Ising trigonal bipyramid of five spins with a mode that stretches two bonds

With Pauli matrices X, Y, Z, and no cut-off on the quanta, whose energy is the unit,
H = h + a†a + gV(a + a†), g = 0.6,
h = 0.5(X₁ + X₂ + X₃ + X₄ + X₅) + 0.25(Z₁Z₂ + Z₁Z₃ + Z₁Z₄ + Z₁Z₅ + Z₂Z₃ + Z₂Z₄ + Z₂Z₅ + Z₃Z₄ + Z₃Z₅),
V = Z₁Z₅ + Z₃Z₄.
Enclose the lowest energy E.

Bounds are rounded outwards (lower ones down, upper ones up). Gaps come from the printed numbers.

h has the lowest level −2.685. With |A|² = A†A, dropping |a + gV|² leaves h − 0.36V² ≥ −3.574, where
V² = 2 + 2Z₁Z₃Z₄Z₅.
The bound ignores the commutators
C = [h, V] = −i(Y₁Z₅ + Z₁Y₅ + Y₃Z₄ + Z₃Y₄),
D = [V, C] = −2(X₁ + X₃ + X₄ + X₅),
C†C = 4 + 2(X₁X₅ + X₃X₄) + 2(Y₁Y₃Z₄Z₅ + Y₁Z₃Y₄Z₅ + Z₁Y₃Z₄Y₅ + Z₁Z₃Y₄Y₅).

Eigenstates have ⟨[H, Va]⟩ = ⟨(C − V)a − gV²⟩ = 0. Adding cg times this and its adjoint turns the square into |a + g(1 − c)V − gcC|², and leaves h − g²[(1 + c²)V² − c(1 − c)D + c²C†C]. Its lowest level, a lower bound on E for any c, is at least −3.389 at c = 0.1, −3.340 at 0.15, −3.320 at 0.2, −3.332 at 0.25 and −3.378 at 0.3 (near the best of eleven values tried, 10 ms in all). For c = 0.2 the operator is
h − 0.3744V² + 0.0576D − 0.0144C†C = −0.8064 + 0.3848(X₁ + X₃ + X₄ + X₅) + 0.5X₂ + 0.25(Z₁Z₂ + Z₁Z₃ + Z₁Z₄ + Z₁Z₅ + Z₂Z₃ + Z₂Z₄ + Z₂Z₅ + Z₃Z₄ + Z₃Z₅) − 0.0288(X₁X₅ + X₃X₄) − 0.0288(Y₁Y₃Z₄Z₅ + Y₁Z₃Y₄Z₅ + Z₁Y₃Z₄Y₅ + Z₁Z₃Y₄Y₅) − 0.7488Z₁Z₃Z₄Z₅.

The adiabatic bound works with the coordinate q = (a + a†)/2 instead. The zero-point energy of an oscillator of frequency κ gives a†a ≥ (1 − κ²)q² − (1 − κ)/2, and what is left can be minimized at each q. The lowest level of h + 1.2qV is concave in q, so it lies above its chords, and its slope is at most 2.4 in size. At q = −1.4, −1.2, …, 1.4 it is at least −4.46, −4.043, −3.65, −3.294, −2.994, −2.776, −2.668, −2.686, −2.823, −3.058, −3.365, −3.721, −4.11, −4.522, −4.95. With κ = 0.2 the worst piece is −2.05 − 2.06q + 0.96q² − 0.4, at q ≈ 1.073, so E ≥ −3.556. A finer and wider grid gives −3.553 at κ = 0.2, and a coherent state at q = 1 gives E ≤ −3.109.

Ritz gives −2.965 with 1 quantum, −3.091 with 2, −3.182 with 4 and −3.194837 with 8. From below, E ≥ x if every 32×32 pivot Fₙ = h + n − x − (n + 1)g²VFₙ₊₁⁻¹V is positive, where a completed square shows Fₙ ≥ n/2 for large n. With that and Ritz at 19 quanta, E is in [−3.1948600, −3.1948599] (50 ms). Relative to the shift from h's level (≈ 0.510) the gaps are 74% (square), 25% (commutator) and 70% (adiabatic).

uncertified means | h | V² | D | C†C
lowest level at c = 0 | −2.55 | 2.83 | 6.78 | 5.19
at c = 0.2 | −2.44 | 3.05 | 5.95 | 5.24
Ritz state, with ⟨a†a⟩ ≈ 0.78 | −2.23 | 3.14 | 4.89 | 7.23

As g varies, with the lower bounds on the left:
g | square | commutator (c) | adiabatic (κ) | E | coherent state
0.15 | −2.733 | −2.714 (0.2) | −2.761 (0.9) | [−2.704, −2.703] | −2.687
0.3 | −2.882 | −2.808 (0.2) | −2.897 (0.7) | [−2.765, −2.764] | −2.701
0.45 | −3.152 | −2.990 (0.2) | −3.130 (0.45) | [−2.898, −2.897] | −2.773
0.6 | −3.574 | −3.320 (0.2) | −3.553 (0.2) | [−3.195, −3.194] | −3.109
0.9 | −4.998 | −4.759 (0.1) | −5.148 (0.1) | [−4.683, −4.682] | −4.664
1.2 | −7.286 | −7.154 (0.05) | −7.595 (0.05) | [−7.110, −7.109] | −7.104